A two-dimensional donor with Rashba coupling, in a Zeeman field

In effective atomic units, H = ½p² + 2(σ_xp_y − σ_yp_x) − 0.1σ_z − 1/r, with Pauli matrices σ. Enclose E, the lowest level with J_z = L_z + σ_z/2 = −1/2, in the 2D continuum.

Bounds, including intermediate ones, are rounded outwards (lower ones down, upper ones up), and each ε up to which W ≥ 0 is proved is rounded down. Gaps and percentages come from the printed numbers.

Without the attraction, H₀ has the lowest band ½p² − √((2p_y)² + (2p_x)² + 0.1²). At its minimum the spin makes an angle with the field whose cosine is 0.025, and the energy is E₀ = −2²/2 − 0.1²/8 = −2.00125.

Absorbing the coupling into a matrix gauge field costs at most (4 + 4)/2, so the diamagnetic inequality gives E ≥ −2 − 4 − 0.1 = −6.1. Giving 0.245p² to the attraction puts its lowest level in this sector, n = 1/2, at −2/0.49. Then the band of H₀ − 0.245p² starts at −2²/1.02 − 0.51·0.1²/8 ≥ −3.923. Together, E ≥ −8.005. From above, the trial function e^(−λr) with n, m, spin = 1/2, 0, ↓ has ⟨H⟩ = 0.5λ² − 2λ + 0.1, and λ = 2 gives E ≤ −1.9.

To prove E ≥ ε, show that H − ε has no negative eigenvalue. For a share t of the kinetic energy, write H − ε = [t(p² + λ²)/2 − 1/r] + W. The bracket is diagonal in the Sturmians, which are Coulomb functions with the common exponent λ and ⟨1/r⟩ = 1. Its entries are tλn − 1, with n = radial nodes + |m| + ½, so only the first few are negative. If W ≥ 0, then W ≥ WP(PWP)⁻¹PW for any projector P (Aronszajn), and with P on a few Sturmians that leaves a finite matrix. For one function φ, with w = ⟨s, Wφ⟩ on each Sturmian s, the determinant changes sign, so that one negative eigenvalue is lifted, if ⟨φ, Wφ⟩ + Σw²/(tλn − 1) < 0. Sturmians left out of a table have w = 0.

Take t = 0.38, λ = 3.5 and ε = −5.56. Then the band of H₀ − 0.19p² starts at −2²/1.24 − 0.62·0.1²/8 ≥ −3.22659. That is at least ε + tλ²/2 = −3.2325, so W ≥ 0. For the single Sturmian φ with n, m, spin = 1/2, 0, ↓,
  Wφ = [1.085/r − 0.565 + 2(σ_xp_y − σ_yp_x) − 0.1σ_z]φ.
The table has each operator's element between s and φ at λ = 1. By scaling, w is their sum with the weights −0.565/3.5 ≈ −0.161429, 2 and −0.1/3.5 ≈ −0.0285714, plus 1.085 for s = φ.
s (n, m, spin) | overlap | σ_xp_y − σ_yp_x | σ_z | w | tλn − 1 | w²/(tλn − 1)
1/2, 0, ↓ | 1/2 | 0 | −1/2 | 1.0186 | −0.335 | −3.0972
3/2, 0, ↓ | −1/2 | 0 | 1/2 | 0.066429 | 0.995 | 0.00443
3/2, −1, ↑ | 0 | −√2/2 | 0 | −1.4142 | 0.995 | 2.0100
The last column and ⟨φ, Wφ⟩ = 1.0186 add up to −0.064 < 0. That lifts the bracket's only negative entry, so E ≥ −5.56.

A mixture φ = Σ c·s does better, at t = 0.38, λ = 3 and ε = −5.08. Then the band of H₀ − 0.19p² starts at −2²/1.24 − 0.62·0.1²/8 ≥ −3.22659. That covers ε + tλ²/2 = −3.37. With ⟨X⟩ for ⟨s, Xφ⟩ at λ = 3,
  w = ⟨s, Wφ⟩ = 1.86·n·c + 0.58⟨1⟩ + 2⟨σ_xp_y − σ_yp_x⟩ − 0.1⟨σ_z⟩.
s (n, m, spin) | c | ⟨1⟩ | ⟨σ_xp_y − σ_yp_x⟩ | ⟨σ_z⟩ | w | tλn − 1 | w²/(tλn − 1)
1/2, 0, ↓ | 15 | 2.500 | −4.243 | −2.500 | 7.164 | −0.43 | −119.4
3/2, 0, ↓ | 0 | −2.167 | 0 | 2.167 | −1.474 | 0.71 | 3.060
3/2, −1, ↑ | 6 | 3.0000 | −11.314 | 3.0000 | −4.448 | 0.71 | 27.87
5/2, 0, ↓ | −1 | −0.8333 | 4.243 | 0.8333 | 3.269 | 1.85 | 5.776
5/2, −1, ↑ | 0 | −1.732 | 0 | −1.732 | −0.8314 | 1.85 | 0.37
7/2, 0, ↓ | 0 | 0.5000 | 0 | −0.5000 | 0.3400 | 2.99 | 0.039
7/2, −1, ↑ | 0 | 0 | 1.732 | 0 | 3.464 | 2.99 | 4.013
Here Σ cw = 77.50 and the last column sums to −78.27. Their total is negative, so E ≥ −5.08.

Now P takes all Sturmians with n ≤ N. The upper bound is Rayleigh–Ritz's in the same shells, with its own λ, and both are checked in interval arithmetic.
N | functions | λ | t | lower | upper | gap/binding | seconds, given λ
1/2 | 1 | 3.5 | 0.38 | −5.56 | −1.9 | 1.2 | 0.009
3/2 | 3 | 3 | 0.398 | −5.12 | −4.75 | 0.12 | 0.01
5/2 | 5 | 3 | 0.388 | −5.025 | −4.957 | 0.023 | 0.01
9/2 | 9 | 3 | 0.387 | −5.00711 | −5.0056 | 5.0e-4 | 0.01
13/2 | 13 | 3 | 0.387 | −5.0067139 | −5.006683 | 1.0e-5 | 0.01
19/2 | 19 | 3 | 0.38 | −5.006705559 | −5.006705469 | 3.0e-8 | 0.009
The binding energy obeys 3.005455469 ≤ E₀ − E ≤ 3.005455559, and relative gaps use its lower end. The earlier lower bounds fall short of the best upper one by 36% (diamagnetic inequality), 99.8% (shared kinetic energy), 18% (one-function projection) and 2.4% (mixture).

Perturbation theory from −2 adds 0.1 at first order, and −4 (|m| = 1) at second order. Its total, −5.900, is below the best lower bound by 30% of the binding energy.

At N = 13/2 and λ = 3, a small t leaves more Sturmians with tλn < 1, and a large t makes W ≥ 0 fail sooner:
t | 1/(tλ) | W ≥ 0 is proved up to ε = | lower
0.04 | 8.33 | −2.265 | none found
0.1 | 3.33 | −2.674 | −5.00695
0.2 | 1.67 | −3.401 | −5.006773
0.387 | 0.861 | −5.005 | −5.0067139
0.69 | 0.483 | −9.558 | −9.56

The best Ritz function's moments (uncertified), with the first trial's in brackets, are ⟨1/r⟩ ≈ 4.71 (4.00), ⟨r⟩ ≈ 0.401 (0.500), ⟨σ_xp_y − σ_yp_x⟩ ≈ −2.68 (0) and ⟨σ_z⟩ ≈ −0.315 (−1.00). The weights of abs(m) = 0 and 1 are 0.6573 and 0.3427.

Varying the Zeeman field:
Zeeman field | E₀ | binding at least | at most
0 | −2 | 3.0390 | 3.0391
0.05 | −2.000 | 3.0223 | 3.0224
0.1 | −2.00125 | 3.0054 | 3.0055
0.2 | −2.005 | 2.9711 | 2.9712
0.4 | −2.02 | 2.9006 | 2.9007

The sector's lowest level of H + gσ_z is concave in g, and its slope is the mean ⟨σ_z⟩. So the chords between lower bounds at ±g and E ≤ −5.006705469 enclose that mean.
g | lower at g | lower at −g | mean ≥ | ≤
0.03 | −5.016226436 | −4.997348572 | −0.3174 | −0.3118
0.003 | −5.007650287 | −5.005762471 | −0.31494 | −0.31433
0.0003 | −5.006799958 | −5.006611177 | −0.31497 | −0.31430